Ground-state bootstrap of two coupled Kerr oscillators with two-photon driving

Bosonic modes a and b have, with no cut-off on the number of quanta,
  H = a†²a² − 0.25(a†² + a²) + 0.5b†²b² − 2b†b − 0.5(a†b† + ab) − (a†b†a + a†ab).
Bound its lowest eigenvalue E₀ on both sides.

Bounds, including derived ones, are rounded outwards (lower ones down, upper ones up). Widths and growth factors come from the printed numbers.

Means are taken in a ground state, averaged over complex conjugation, so they are real. The equations of motion are
  [a, H] = 2a†a² − b†a − ab − 0.5a† − 0.5b†
  [b, H] = b†b² − a†a − 0.5a† − 2b
Stationarity, ⟨[O, H]⟩ = 0, gives
  O = a: 2⟨a†a²⟩ − ⟨ab⟩ − ⟨b†a⟩ − 0.5⟨a⟩ − 0.5⟨b⟩ = 0
  O = b: ⟨b†b²⟩ − ⟨a†a⟩ − 0.5⟨a⟩ − 2⟨b⟩ = 0
  O = a²: 4⟨a†a³⟩ − 2⟨a²b⟩ − 2⟨b†a²⟩ + 2⟨a²⟩ − ⟨a†a⟩ − ⟨b†a⟩ − 0.5 = 0
  O = a†b: −2⟨a†b†a²⟩ + ⟨b†²ab⟩ − ⟨a†a²⟩ + ⟨b†ab⟩ + ⟨b†²a⟩ − 0.5⟨a²⟩ + 0.5⟨ab⟩ − 2⟨b†a⟩ + 0.5⟨b²⟩ = 0
  O = ab: 2⟨a†a²b⟩ + ⟨b†ab²⟩ − ⟨a†a²⟩ − ⟨ab²⟩ − ⟨b†ab⟩ − 0.5⟨a†a⟩ − 2⟨ab⟩ − 0.5⟨b†a⟩ − 0.5⟨b†b⟩ − ⟨a⟩ − 0.5 = 0
No operator lowers the ground energy, so ⟨O†[H, O]⟩ ≥ 0:
  O = a: −2⟨a†²a²⟩ + 2⟨a†ab⟩ + 0.5⟨a²⟩ + 0.5⟨ab⟩ ≥ 0
  O = a†: 2⟨a†²a²⟩ − 2⟨a†ab⟩ − 0.5⟨a²⟩ + 4⟨a†a⟩ − 0.5⟨ab⟩ − 2⟨b⟩ ≥ 0
  O = b: −⟨b†²b²⟩ + ⟨a†ab⟩ + 0.5⟨ab⟩ + 2⟨b†b⟩ ≥ 0
  O = b†: ⟨b†²b²⟩ − ⟨a†ab⟩ − 0.5⟨ab⟩ − 2 ≥ 0
  O = a†a: ⟨a²⟩ + 0.5⟨ab⟩ ≥ 0
  O = a†b: 2⟨a†²b†a²b⟩ − ⟨a†b†²ab²⟩ + ⟨a†²a²b⟩ − 2⟨a†b†ab²⟩ + 0.5⟨a†a²b⟩ − 0.5⟨b†a²b⟩ + 6⟨a†b†ab⟩ − 0.5⟨b†ab²⟩ − ⟨b†²b²⟩ + 2⟨a†ab⟩ − 2⟨b†b²⟩ + ⟨ab⟩ + 2⟨b†b⟩ ≥ 0

For a short certificate, H equals −10.75 + v†Gv, where the positive pivots of G's Gaussian elimination show that it is a sum of squares:
  v = (b†b, a†a, b, a, b†, a†, 1), G = [0.5, 0, 0.429, 0.2179, −0.429, −0.2179, −2.036; 0, 1, −0.5876, 0.471, −0.4124, −0.471, −0.97; 0.429, −0.5876, 0.9624, −0.347, 0, 0.0198, −1.531; 0.2179, 0.471, −0.347, 0.5987, −0.5198, −0.25, −0.9717; −0.429, −0.4124, 0, −0.5198, 0.6096, 0.347, 1.96; −0.2179, −0.471, 0.0198, −0.25, 0.347, 0.3413, 1.4427; −2.036, −0.97, −1.531, −0.9717, 1.96, 1.4427, 9.7991], pivots ≈ 0.50, 1.0, 0.25, 0.016, 0.0033, 0.0020, 0.055
So E₀ ≥ −10.75.

By themselves, squares O†O with O above degree 2 add nothing, since their leading terms can't cancel. They count in the rows that impose both ⟨O†O⟩ ≥ 0 and ⟨O†[H, O]⟩ ≥ 0. The table has the least and greatest ⟨H⟩ that the constraints allow, for all O up to a degree, from exactly checked semidefinite duals. The width between them is relative to 2.19, the best upper bound's gain over the best coherent state, whose energy is about −8.215.

constraints | free moments | lower | upper | width | seconds
squares only | 37 | −10.417 | none | — | 0.05
both, degree 2 | 52 | −10.416 | −1.67 | 4.0 | 0.1
both, degree 3 | 121 | −10.40345 | −8.66 | 0.80 | 2
both, degree 4 | 229 | −10.40325121 | −10.40295 | 1.4×10⁻⁴ | 21

A trial state with 30 oscillator states a mode gives E₀ ≤ −10.40325113. With constraints left out at degree 3, each bound's distance from the opposite end of the best interval, [−10.40325121, −10.40325113], grows by the factor in brackets:

restriction | lower | upper
O above degree 2 only annihilates | −10.4114 (×41) | −2.00 (×4.8)
O above degree 2 has at most one creation operator | −10.4054 (×11) | −2.35 (×4.6)
no O above degree 2 mixes modes | −10.4049 (×8.3) | −3.45 (×4.0)
⟨O†[H, O]⟩ ≥ 0 only to degree 2, stationarity kept | −10.40417 (×4.6) | −2.42 (×4.6)
⟨O†O⟩ only to degree 2 | −10.4082 (×25) | −4.91 (×3.2)

With ⟨H⟩ at most the trial state's energy, the constraints bound other means, beside uncertified values.

mean of | certified at degree 3 | an optimum with squares only
a†a | [2.8655, 2.8666] | 2.86
b†b | [4.12721, 4.12774] | 4.13
a†²a² | [6.3332, 6.3380] | 6.32
a† + a | [3.1422, 3.1437] | 3.13
a†² + a² | [3.8959, 3.8980] | 3.86
a†b + b†a | [5.8310, 5.8340] | 5.80
a†b† + ab | [6.7095, 6.7125] | 6.71
a†b†ab | [12.2804, 12.2858] | 12.27

The best coherent state, rounded to a = 1.6 and b = 1.9, gives E₀ ≤ −8.198. The ratio ⟨a†²a²⟩/⟨a†a⟩² is in [0.7707, 0.7719], so the number distribution is narrower than Poisson's. The variance of a + a† is in [0.744, 0.758], below the vacuum's 1. The covariance of a†a and b†b is positive, in [0.447, 0.460].